He⁺ in a trap and in an electric field of 0.15, m = 1: a two-sided bound from Temple's inequality, and the terms that raise the lower bound

An electron moves at distance r from a nucleus of charge 2 fixed at the origin. A harmonic trap of frequency 0.2 is centred on the origin. An electric field of 0.15 is parallel to z. E is the lowest level with angular momentum 1 about the z axis. In atomic units
  H = −∇²/2 + V, with V = −2/r + 3z/20 + r²/50.
The task is to bound E from both sides, without a basis set. Proved bounds are rounded outwards at each step, starting from unrounded values. The window and the final percentages come from the printed energies, and a number after “at most” is rounded up.

The configurations are |z| ≤ r. The lowest state is unique and has no nodes beyond those that its symmetry forces, so it is χ times a function of r and z, where χ = x + iy. As ∇²χ = 0, ∇²(χf) = χΔf, where Δf = ∇²f + 2∇χ·∇f/χ. Then
  |∇r|² = 1, |∇z|² = 1, ∇r·∇z = z/r, Δr = 4/r, Δz = 0.

Let E₁ be the next level among states of this form, or the start of their continuum if there is none. On these states (H − E)(H − E₁) ≥ 0, as no level lies between. For a trial state with mean ⟨H⟩ < E₁ and variance σ² = ⟨H²⟩ − ⟨H⟩², that gives
  ⟨H⟩ − σ²/(E₁ − ⟨H⟩) ≤ E ≤ ⟨H⟩ (Temple's inequality).
E₁ may be replaced by a proved lower bound that is still above ⟨H⟩, but not by a variational estimate, which is too high. So first bound E₁ from below.

Share the kinetic energy between K = −κ∇²/2 − 2/r and L = −η²∇²/2 + 3z/20 + r²/50, with κ + η² = 1.
Take K first. This is hydrogen-like, with levels −2/(κn²), and among all states with this angular momentum about the axis there is one with n = 2 below those with n = 3. So its two lowest levels are at least K₀ = −1/(2κ) and K₁ = −2/(9κ).
Now take L. This is an oscillator with frequencies 0.2η across the axis and 0.2η along it, whose potential is lowest at −0.28125. So its two lowest levels are at least L₀ = 0.5η − 0.28125 and L₁ = 0.7η − 0.28125.
By Weyl's inequality, E₁ is at least K₁ + L₀ and at least K₀ + L₁. Scan η from 0 to 0.95 in steps of 0.05. Some of the results, including the best, are:
  η | K₁ + L₀ | K₀ + L₁
  0 | −0.504 | −0.782
  0.3 | −0.376 | −0.621
  0.6 | −0.329 | −0.643
  0.9 | −1.001 | −2.283
  0.55 | −0.325 | −0.614
The best is η = 0.55, which proves E₁ ≥ −0.325.

So use E₁ ≥ −0.325. Now take ψ = χP exp(−S). For any function g,
  H(χg exp(−S)) = χ(Wg + ∇S·∇g − Δg/2) exp(−S), with W = V + ΔS/2 − |∇S|²/2.
The variance is the mean square of Hψ/ψ − ⟨H⟩, the deviation of the local energy. Each round shows how much of it lies in a few regions, but chooses its term by scanning a fixed list of 15 terms for P and 3 for S, with S limited to three terms in all. A constant in a denominator is tried at two values, and the better is used. Terms are ranked by the lower bound that they give. The best term, one of the next four, the one with the lowest ⟨H⟩ and a few drawn at random are shortlisted and optimized more thoroughly, and the best of them is kept. A large variational calculation, which is no part of the proof, is done first to set the regions and the constants, to measure gains and to judge when to stop.
The tables below are only computed. Those of the shortlists use unrounded values, and leave out near-ties with the best. For each state that is kept, P is optimized again after S is rounded, and ⟨H⟩ and σ² are enclosed by quadrature with rigorous error bounds.

Start with S = 1.16r and P = 1. The local energy is
  W = 0.32/r − 0.6728 + 0.15z + 0.02r²,
so its mean and variance follow from those of its terms, which are shown rounded:
  term | mean | covariances with the terms so far
  1/r | 0.58000 | 0.1121
  z | 0.0000 | 0.0000, 1.115
  r² | 5.5737 | −1.078, 0.000, 26.92
Then ⟨H⟩ ≈ −0.37573 and σ² ≤ 0.0336. Temple's correction is at most 0.0336/0.0507 ≤ 0.663, which proves −1.039 ≤ E ≤ −0.3757.

Round 1. Of four regions, which may overlap, those with the most variance are:
  region | probability | share of σ² | mean deviation there
  r < 1.2 | 15% | 14% | 0.10
  r > 4 | 5% | 22% | 0.21
  z > 0.8 | 20% | 41% | 0.21
With S = αr, some shortlisted terms for P have these values of ∇S·∇g − Δg/2:
  g = 1/(3 + r + z): 2/(r(3 + r + z)²) − α/(3 + r + z)² − αz/(r(3 + r + z)²) − 2/(3 + r + z)³ − 2z/(r(3 + r + z)³)
  g = z²: 2αz²/r − 1
With all the parameters optimized again for each shortlisted term:
  term | its coefficient | ⟨H⟩ | σ² | lower bound
  r² in S | 0.058 | −0.3809 | 0.0221 | −0.776
  1/(3 + r + z) in P | −13 | −0.4253 | 0.0134 | −0.559
  z² in S | 0.033 | −0.3751 | 0.0296 | −0.966
  z² in P | −0.030 | −0.3752 | 0.0293 | −0.960
  z in S | 0.31 | −0.4281 | 0.00773 | −0.503
Keep z in S. Rounded, S = 1.1r + 0.3z and P = 1.
Then ⟨H⟩ ≈ −0.42757 and σ² ≤ 0.00780. Temple's correction is at most 0.00780/0.102 ≤ 0.0765, which proves −0.5041 ≤ E ≤ −0.4275.

Round 2. Of four regions, which may overlap, those with the most variance are:
  region | probability | share of σ² | mean deviation there
  r < 1.2 | 10% | 21% | 0.05
  r > 4 | 10% | 52% | 0.11
  z > 0.8 | 7% | 22% | 0.03
With S = αr + βz, some shortlisted terms for P have these values of ∇S·∇g − Δg/2:
  g = 1/(5 + r): 2/(r(5 + r)²) − α/(5 + r)² − βz/(r(5 + r)²) − 1/(5 + r)³
  g = r²z: −7z + 3αrz + βr² + 2βz²
  g = z⁴: −6z² + 4αz⁴/r + 4βz³
  g = z: αz/r + β
  g = r: −2/r + α + βz/r
With all the parameters optimized again for each shortlisted term:
  term | its coefficient | ⟨H⟩ | σ² | lower bound
  1/(5 + r) in P | −3.3 | −0.43140 | 0.00392 | −0.4682
  r²z in P | 0.00095 | −0.42855 | 0.00749 | −0.5009
  z⁴ in P | −0.00014 | −0.42827 | 0.00757 | −0.5016
  z in P | no gain (meaning under about 1% of what is left to gain)
  r² in S | 0.041 | −0.43183 | 0.00248 | −0.4551
  r in P | 0.47 | −0.43166 | 0.00350 | −0.4645
Keep r² in S. Rounded, S = 0.96r + 0.3z + 0.04r² and P = 1.
Then ⟨H⟩ ≈ −0.43239 and σ² ≤ 0.00246. Temple's correction is at most 0.00246/0.107 ≤ 0.0230, which proves −0.4554 ≤ E ≤ −0.4323.

Round 3. Of four regions, which may overlap, those with the most variance are:
  region | probability | share of σ² | mean deviation there
  r < 1.2 | 11% | 29% | −0.004
  r > 4 | 6% | 24% | −0.02
  z < −2.5 | 6% | 21% | −0.088
With S = αr + βz + γr², some shortlisted terms for P have these values of ∇S·∇g − Δg/2:
  g = z³: −3z + 3αz³/r + 3βz² + 6γz³
  g = r²z²: −r² − 9z² + 4αrz² + 2βr²z + 2βz³ + 8γr²z²
  g = rz²: −r − 4z²/r + 3αz² + 2βrz + βz³/r + 6γrz²
  g = rz: −3z/r + 2αz + βr + βz²/r + 4γrz
With all the parameters optimized again for each shortlisted term:
  term | its coefficient | ⟨H⟩ | σ² | lower bound
  z³ in P | −0.0078 | −0.43378 | 0.00171 | −0.4495
  r²z² in P | 0.00049 | −0.43270 | 0.00234 | −0.4545
  rz² in P | 0.0045 | −0.43344 | 0.00213 | −0.4531
  rz in P | −0.041 | −0.43448 | 6.12×10⁻⁴ | −0.4401
Keep rz in P. Rounded, S = 0.96r + 0.22z + 0.043r² and P = 1 − 0.04rz.
Then ⟨H⟩ ≈ −0.434490 and σ² ≤ 6.14×10⁻⁴. Temple's correction is at most 6.14×10⁻⁴/0.109 ≤ 0.00564, which proves −0.44014 ≤ E ≤ −0.43449.

Round 4. Of four regions, which may overlap, those with the most variance are:
  region | probability | share of σ² | mean deviation there
  r < 1.2 | 11% | 17% | 0.005
  r > 4 | 7% | 40% | −0.004
  z < −2.5 | 7% | 36% | −0.044
With S = αr + βz + γr², some shortlisted terms for P have these values of ∇S·∇g − Δg/2:
  g = r: −2/r + α + βz/r + 2γr
  g = z²: −1 + 2αz²/r + 2βz + 4γz²
  g = z: αz/r + β + 2γz
  g = z⁴: −6z² + 4αz⁴/r + 4βz³ + 8γz⁴
With all the parameters optimized again for each shortlisted term:
  term | its coefficient | ⟨H⟩ | σ² | lower bound
  r²z² in P | 0.0011 | −0.435017 | 3.83×10⁻⁴ | −0.43849
  r in P | 0.029 | −0.434422 | 6.11×10⁻⁴ | −0.44000
  z² in P | 0.017 | −0.435089 | 2.90×10⁻⁴ | −0.43773
  rz² in P | 0.0067 | −0.435222 | 2.09×10⁻⁴ | −0.43711
  z in P | 0.11 | −0.435093 | 3.15×10⁻⁴ | −0.43796
  z⁴ in P | 0.0013 | −0.435020 | 3.92×10⁻⁴ | −0.43858
Keep rz² in P. Rounded, S = 0.956r + 0.2z + 0.047r² and P = 1 − 0.05rz + 0.006rz².
Then ⟨H⟩ ≈ −0.435214 and σ² ≤ 2.13×10⁻⁴. Temple's correction is at most 2.13×10⁻⁴/0.110 ≤ 0.00194, which proves −0.43716 ≤ E ≤ −0.43521.

Round 5. Of four regions, which may overlap, those with the most variance are:
  region | probability | share of σ² | mean deviation there
  r < 1.2 | 11% | 29% | 0.006
  r > 4 | 8% | 41% | 0.009
  z < −2.5 | 9% | 28% | −0.007
With S = αr + βz + γr², some shortlisted terms for P have these values of ∇S·∇g − Δg/2:
  g = r²: −5 + 2αr + 2βz + 4γr²
  g = z/(1 + r): αz/(r(1 + r)) + β/(1 + r) + 2γz/(1 + r) + 3z/(r(1 + r)²) − αz/(1 + r)² − βz²/(r(1 + r)²) − 2γrz/(1 + r)² − z/(1 + r)³
  g = 1/(1 + r): 2/(r(1 + r)²) − α/(1 + r)² − βz/(r(1 + r)²) − 2γr/(1 + r)² − 1/(1 + r)³
With all the parameters optimized again for each shortlisted term:
  term | its coefficient | ⟨H⟩ | σ² | lower bound
  r² in P | 0.011 | −0.435209 | 1.54×10⁻⁴ | −0.43660
  z⁴ in P | no gain
  z/(1 + r) in P | 0.066 | −0.435250 | 1.88×10⁻⁴ | −0.43695
  r²z² in P | −0.00073 | −0.435232 | 1.88×10⁻⁴ | −0.43694
  r in P | 0.045 | −0.435225 | 1.86×10⁻⁴ | −0.43691
  1/(1 + r) in P | 0.18 | −0.435317 | 8.75×10⁻⁵ | −0.43611
Keep 1/(1 + r) in P. Rounded, S = 0.89r + 0.2z + 0.057r² and P = 1 − 0.053rz + 0.007rz² + 0.19/(1 + r).
Then ⟨H⟩ ≈ −0.4353153 and σ² ≤ 8.88×10⁻⁵. Temple's correction is at most 8.88×10⁻⁵/0.110 ≤ 8.08×10⁻⁴, which proves −0.436124 ≤ E ≤ −0.435315.

Round 6. Of four regions, which may overlap, those with the most variance are:
  region | probability | share of σ² | mean deviation there
  r < 1.2 | 11% | 16% | −0.002
  r > 4 | 7% | 51% | within ±0.0005
  z < −2.5 | 9% | 34% | −0.006
With all the parameters optimized again for each shortlisted term:
  term | its coefficient | ⟨H⟩ | σ² | lower bound
  z in P | 0.045 | −0.435344 | 7.68×10⁻⁵ | −0.43604
  z/(1 + r) in P | 0.089 | −0.435355 | 6.10×10⁻⁵ | −0.43591
  z³ in P | −0.0017 | −0.435353 | 6.79×10⁻⁵ | −0.43597
Keep z/(1 + r) in P. Rounded, S = 0.89r + 0.25z + 0.056r² and P = 1 − 0.042rz + 0.0046rz² + 0.19/(1 + r) + 0.09z/(1 + r).
Then ⟨H⟩ ≈ −0.4353544 and σ² ≤ 6.26×10⁻⁵. Temple's correction is at most 6.26×10⁻⁵/0.110 ≤ 5.70×10⁻⁴, which proves −0.435925 ≤ E ≤ −0.435354.
In one more round, the best term closes less than a fifth of the gap from the last table's best bound to the large calculation's E, so stop here.

The window is 5.7×10⁻⁴ wide. The large variational calculation gives E ≈ −0.435406 and E₁ ≤ −0.158 (computed). So 91% of the window lies below E, and a better bound on E₁ could cut Temple's correction by at most 61%.